Which excitation classes a density-matrix bound needs: HNCl⁺, (10e, 8o)

The model geometry is Cs, with these bond lengths in Å: N–Cl 1.55; N–H 1.05. Angle: H–N–Cl 109°. H is the Coulomb Hamiltonian of 10 electrons in the 8 natural orbitals of a ¹A′ CASSCF/cc-pVDZ solution, with 7 inner orbitals (6 a′, 1 a″) kept full. This finite model is defined by its integrals in double precision, and its lower bounds say nothing about the continuum.

Orbitals (Cs labels; main atomic weights):
1 (a′): Cl 3s
2 (a′): on N; N 2s 73%, Cl 3p 11%
3 (a′): σ(N–H); N 2p 67%, H 1s 29%
4 (a′): σ(N–Cl); N 2p 54%, Cl 3p 43%
5 (a″): π(N–Cl); Cl 3p 66%, N 2p 33%
6 (a″): π*(N–Cl); N 2p 66%, Cl 3p 33%
7 (a′): σ*(N–Cl); Cl 3p 42%, N 2p 38%
8 (a′): σ*(N–H); H 1s 59%, N 2p 23%

The determinant Φ with occupations |22222000⟩ lies at −514.0576 hartree. E is H's lowest singlet eigenvalue, in millihartree (mEh) from there, and −E will be called the correlation energy. If operators are sorted by whether each index is filled or empty in Φ, which classes tighten the lower bound?

Energy bounds are rounded outwards (lower ones down, upper ones up). The gaps and percentages that follow come from the printed numbers.

⟨H⟩ is linear in the one- and two-electron density matrices (the moments), so its minimum under conditions that every state obeys is a lower bound, here certified in interval arithmetic. The minimizing moments are called the optimum. With annihilators a, occupations n = a†a and their total N, ⟨B†B⟩ ≥ 0 for any linear combination B of monomials aa (D), a†a† (Q) or a†a (G). For aaa (T1) or a†aa (T2), the three-electron terms cancel in ⟨B†B + BB†⟩ ≥ 0. The moments are spin-invariant, and obey the sum rules ⟨X(N − 10)⟩ = ⟨XS_z⟩ = 0 for X = 1 or a†a.

Full CI (616 ¹A′ functions) gives a state Ψ with the leading weights |22222000⟩ 0.920, |22220200⟩ 0.030, |22211110⟩ 0.018, |22022002⟩ 0.0080, |22202020⟩ 0.0063, |20222200⟩ 0.0043 and occupations 1.998, 1.987, 1.976, 1.960, 1.913, 0.101, 0.042, 0.024. Ψ proves E ≤ −118.416 and is numerically exact, so a lower bound's gap to that is its own slack. DQG gives E ≥ −130.90 in 0.3 s, a gap of 12.484 mEh, or 11% of the correlation energy.

Write o for an annihilator on the filled orbitals 1, 2, 3, 4 and 5, and v for one on the empty 6, 7 and 8. The column Φ has ⟨B†B⟩, or ⟨B†B + BB†⟩, in Φ for a monomial B on distinct spin orbitals. Moments are uncertified. Barring one class of monomials from the B of DQG gives:
class | monomials | Φ | E ≥ without it | factor on the gap
oo (D) | C(10,2) = 45 | 1 | −133.40 | ×1.20
ov (D) | 10×6 = 60 | 0 | −131.05 | ×1.01
vv (D) | C(6,2) = 15 | 0 | −133.40 | ×1.20
o†o† (Q) | C(10,2) = 45 | 0 | −157.4 | ×3.12
o†v† (Q) | 10×6 = 60 | 0 | −140.7 | ×1.79
v†v† (Q) | C(6,2) = 15 | 1 | −151.8 | ×2.67
o†o (G) | 10×10 = 100 | 0 | −179.9 | ×4.93
o†v (G) | 10×6 = 60 | 0 | −539 | ×33.7
v†o (G) | 6×10 = 60 | 1 | −525 | ×32.6
v†v (G) | 6×6 = 36 | 0 | −158.0 | ×3.17

Without oo, the optimum violates D, for example on orbitals 3 [σ(N–H)], 6 [π*(N–Cl)] and 8 [σ*(N–H)]. Take B₁ = a₃↓a₃↑, B₂ = a₆↓a₆↑ and B₃ = a₈↓a₈↑.
rounded mean of | Ψ | optimum
B₁†B₁ = n₃↑n₃↓ | 0.985 | 0.981
B₂†B₂ = n₆↑n₆↓ | 0.040 | 0.048
B₃†B₃ = n₈↑n₈↓ | 0.009 | 0.011
B₁†B₂ = a†₃↑a†₃↓a₆↓a₆↑ | −0.020 | −0.034
B₁†B₃ = a†₃↑a†₃↓a₈↓a₈↑ | −0.092 | −0.105
B₂†B₃ = a†₆↑a†₆↓a₈↓a₈↑ | 0.003 | −0.012
For B = B₁ + 2B₂ + 7B₃, the last column gives ⟨B†B⟩ = 0.981 + 4×0.048 + 49×0.011 − 4×0.034 − 14×0.105 − 28×0.012 = −0.230, against 0.302 in Ψ.

Without o†o†, the optimum violates Q, for example on orbitals 5 [π(N–Cl)] and 6 [π*(N–Cl)]. Take B₁ = a†₆↑a†₆↓ and B₂ = a†₅↑a†₅↓.
rounded mean of | Ψ | optimum
B₁†B₁ = (1−n₆↑)(1−n₆↓) = 1 − n₆↑ − n₆↓ + n₆↑n₆↓ | 0.938 | 0.876
B₂†B₂ = (1−n₅↑)(1−n₅↓) = 1 − n₅↑ − n₅↓ + n₅↑n₅↓ | 0.033 | 0.021
B₁†B₂ = a₆↓a₆↑a†₅↑a†₅↓ = a†₅↑a†₅↓a₆↓a₆↑ | −0.170 | −0.215
In the last column the cross term's size exceeds the Cauchy–Schwarz limit √(0.876×0.021) = 0.136. For B = B₁ + 3B₂, ⟨B†B⟩ = 0.876 + 9×0.021 − 6×0.215 = −0.225, against 0.215 in Ψ.

Without o†v, the optimum violates G, for example on orbitals 4 [σ(N–Cl)], 5 [π(N–Cl)], 6 [π*(N–Cl)] and 7 [σ*(N–Cl)]. Take B₁ = a†₇↓a₄↓, B₂ = a†₆↑a₅↑ and B₃ = a†₄↑a₇↑.
rounded mean of | Ψ | optimum
B₁†B₁ = n₄↓(1−n₇↓) = n₄↓ − n₄↓n₇↓ | 0.977 | 0.868
B₂†B₂ = n₅↑(1−n₆↑) = n₅↑ − n₅↑n₆↑ | 0.948 | 0.850
B₃†B₃ = (1−n₄↑)n₇↑ = n₇↑ − n₄↑n₇↑ | 0.018 | 0.122
B₁†B₂ = a†₄↓a₇↓a†₆↑a₅↑ = −a†₄↓a†₆↑a₇↓a₅↑ | 0.016 | 0.000
B₁†B₃ = a†₄↓a₇↓a†₄↑a₇↑ = a†₄↑a†₄↓a₇↓a₇↑ | −0.083 | −0.324
B₂†B₃ = a†₅↑a₆↑a†₄↑a₇↑ = −a†₄↑a†₅↑a₇↑a₆↑ | −0.058 | −0.319
For B = B₁ + B₂ + 2B₃, the last column gives ⟨B†B⟩ = 0.868 + 0.850 + 4×0.122 + 2×0.000 − 4×0.324 − 4×0.319 = −0.366, against 1.465 in Ψ.

Now add one three-index class to DQG. An eigenvalue is the least value of a condition's mean square over B with coefficients of norm 1, here at the DQG optimum (– if above −10⁻⁵).
class | monomials | Φ | eigenvalue | E ≥ | gap closed
ooo (T1) | C(10,3) = 120 | 1 | – | −130.90 | 0%
oov (T1) | C(10,2)×6 = 270 | 0 | −0.0043 | −128.78 | 17%
ovv (T1) | 10×C(6,2) = 150 | 0 | −0.0027 | −130.54 | 2.9%
vvv (T1) | C(6,3) = 20 | 1 | – | −130.90 | 0%
o†oo (T2) | 10×C(10,2) = 450 | 0 | −0.0026 | −130.59 | 2.5%
o†ov (T2) | 10×10×6 = 600 | 0 | −0.0046 | −127.91 | 24%
o†vv (T2) | 10×C(6,2) = 150 | 1 | – | −130.90 | 0%
v†oo (T2) | 6×C(10,2) = 270 | 1 | – | −130.90 | 0%
v†ov (T2) | 6×10×6 = 360 | 0 | −0.0042 | −129.18 | 14%
v†vv (T2) | 6×C(6,2) = 90 | 0 | – | −130.90 | 0%

Within o†ov, the DQG optimum violates T2, for example on orbitals 2 [on N], 3 [σ(N–H)] and 8 [σ*(N–H)]. Take B₁ = a†₂↓a₈↓a₃↑ and B₂ = a†₂↓a₈↓a₂↑ (braces are anticommutators).
rounded mean of | Ψ | DQG
{B₁†, B₁} = (1−n₂↓)n₃↑n₈↓ + n₂↓(1−n₃↑)(1−n₈↓) = n₂↓ − n₂↓n₃↑ − n₂↓n₈↓ + n₃↑n₈↓ | 0.0032 | 0.0049
{B₂†, B₂} = n₂↑(1−n₂↓)n₈↓ + (1−n₂↑)n₂↓(1−n₈↓) | 0.0011 | 0.0003
{B₁†, B₂} = [(1−n₂↓)n₈↓ − n₂↓(1−n₈↓)]a†₃↑a₂↑ = −(n₂↓ − n₈↓)a†₃↑a₂↑ | −0.0002 | −0.0031
In the last column the cross term's size exceeds the Cauchy–Schwarz limit √(0.0049×0.0003) = 0.0012. For B = B₁ + 2B₂, ⟨B†B + BB†⟩ = 0.0049 + 4×0.0003 − 4×0.0031 = −0.0063, against 0.0068 in Ψ. Alone, this 2×2 block gives E ≥ −130.75, closing 1.2% of the gap.

Two classes in the same B also bring their cross terms. The best six of the 21 pairs within T1 or T2:
pair | their separate shares | E ≥ | gap closed
o†oo with v†ov | 2.5% and 14% | −125.38 | 44%
o†ov with v†ov | 24% and 14% | −125.80 | 41%
o†ov with v†vv | 24% and 0% | −126.22 | 37%
o†ov with v†oo | 24% and 0% | −126.50 | 35%
o†oo with o†ov | 2.5% and 24% | −126.90 | 32%
oov with ovv | 17% and 2.9% | −127.42 | 28%

Across o†oo and v†ov, the DQG optimum violates T2, for example on orbitals 4 [σ(N–Cl)], 5 [π(N–Cl)], 6 [π*(N–Cl)] and 7 [σ*(N–Cl)]. Take B₁ = a†₆↓a₇↑a₅↑ and B₂ = a†₅↓a₅↑a₄↑.
rounded mean of | Ψ | DQG
{B₁†, B₁} = n₅↑(1−n₆↓)n₇↑ + (1−n₅↑)n₆↓(1−n₇↑) = n₆↓ − n₅↑n₆↓ + n₅↑n₇↑ − n₆↓n₇↑ | 0.0400 | 0.0434
{B₂†, B₂} = n₄↑n₅↑(1−n₅↓) + (1−n₄↑)(1−n₅↑)n₅↓ | 0.0085 | 0.0057
{B₁†, B₂} = −[n₅↑ + (1−n₅↑)]a†₅↓a†₇↑a₆↓a₄↑ = −a†₅↓a†₇↑a₆↓a₄↑ | 0.0157 | 0.0181
In the last column the cross term's size exceeds the Cauchy–Schwarz limit √(0.0434×0.0057) = 0.0157. For B = B₁ − 2B₂, ⟨B†B + BB†⟩ = 0.0434 + 4×0.0057 − 4×0.0181 = −0.0062, against 0.0112 in Ψ. Alone, this 2×2 block gives E ≥ −130.82, closing 0.6% of the gap.

Across o†ov and v†ov, the DQG optimum violates T2, for example on orbitals 2 [on N], 3 [σ(N–H)], 5 [π(N–Cl)], 6 [π*(N–Cl)] and 8 [σ*(N–H)]. Take B₁ = a†₅↓a₈↑a₂↓, B₂ = a†₆↓a₈↑a₃↓, B₃ = a†₅↓a₈↑a₃↓ and B₄ = a†₅↓a₈↓a₃↑, with {B₂†, B₄} = 0.
rounded mean of | Ψ | DQG
{B₁†, B₁} = n₂↓(1−n₅↓)n₈↑ + (1−n₂↓)n₅↓(1−n₈↑) = n₅↓ − n₂↓n₅↓ + n₂↓n₈↑ − n₅↓n₈↑ | 0.00729 | 0.00808
{B₂†, B₂} = n₃↓(1−n₆↓)n₈↑ + (1−n₃↓)n₆↓(1−n₈↑) | 0.00288 | 0.00387
{B₃†, B₃} = n₃↓(1−n₅↓)n₈↑ + (1−n₃↓)n₅↓(1−n₈↑) | 0.00364 | 0.00361
{B₄†, B₄} = n₃↑(1−n₅↓)n₈↓ + (1−n₃↑)n₅↓(1−n₈↓) | 0.00267 | 0.00260
{B₁†, B₂} = −[n₈↑ + (1−n₈↑)]a†₂↓a†₆↓a₅↓a₃↓ = −a†₂↓a†₆↓a₅↓a₃↓ | −0.00005 | 0.00009
{B₁†, B₃} = [(1−n₅↓)n₈↑ − n₅↓(1−n₈↑)]a†₂↓a₃↓ = −(n₅↓ − n₈↑)a†₂↓a₃↓ | −0.00104 | −0.00456
{B₁†, B₄} = [(1−n₅↓) + n₅↓]a†₂↓a†₈↑a₈↓a₃↑ = a†₂↓a†₈↑a₈↓a₃↑ | −0.00016 | 0.00024
{B₂†, B₃} = −[n₃↓n₈↑ − (1−n₃↓)(1−n₈↑)]a†₅↓a₆↓ = (1 − n₃↓ − n₈↑)a†₅↓a₆↓ | −0.00005 | −0.00099
{B₃†, B₄} = [(1−n₅↓) + n₅↓]a†₃↓a†₈↑a₈↓a₃↑ = a†₃↓a†₈↑a₈↓a₃↑ | −0.00197 | −0.00184
For B = 2B₁ + B₂ + 4B₃ + 2B₄, the last column gives ⟨B†B + BB†⟩ = 4×0.00808 + 0.00387 + 16×0.00361 + 4×0.00260 + 4×0.00009 − 16×0.00456 + 8×0.00024 − 8×0.00099 − 16×0.00184 = −0.00369, against 0.05092 in Ψ. Alone, this 4×4 block gains next to nothing.

From the best pair, classes are added according to the eigenvalue that they expose at the last optimum.
added | eigenvalue | spin-adapted operators | E ≥ | gap over −E | DQG gap closed | seconds
o†oo, v†ov | −0.0055 | 310 | −125.38 | 5.9% | 44% | 0.6
o†ov | −0.0031 | 535 | −123.24 | 4.1% | 61% | 1.8
o†vv | −0.0032 | 595 | −120.79 | 2.0% | 81% | 2.4
v†oo | −0.00079 | 700 | −119.856 | 1.2% | 88% | 3.2
v†vv | −0.00060 | 736 | −119.018 | 0.51% | 95% | 3.6
ooo, oov, ovv, vvv | not calculated | 960 | −119.018 | 0.51% | 95% | 4.0

With 32% of the operators, o†oo and v†ov bring 46% of what all of T1 and T2 bring.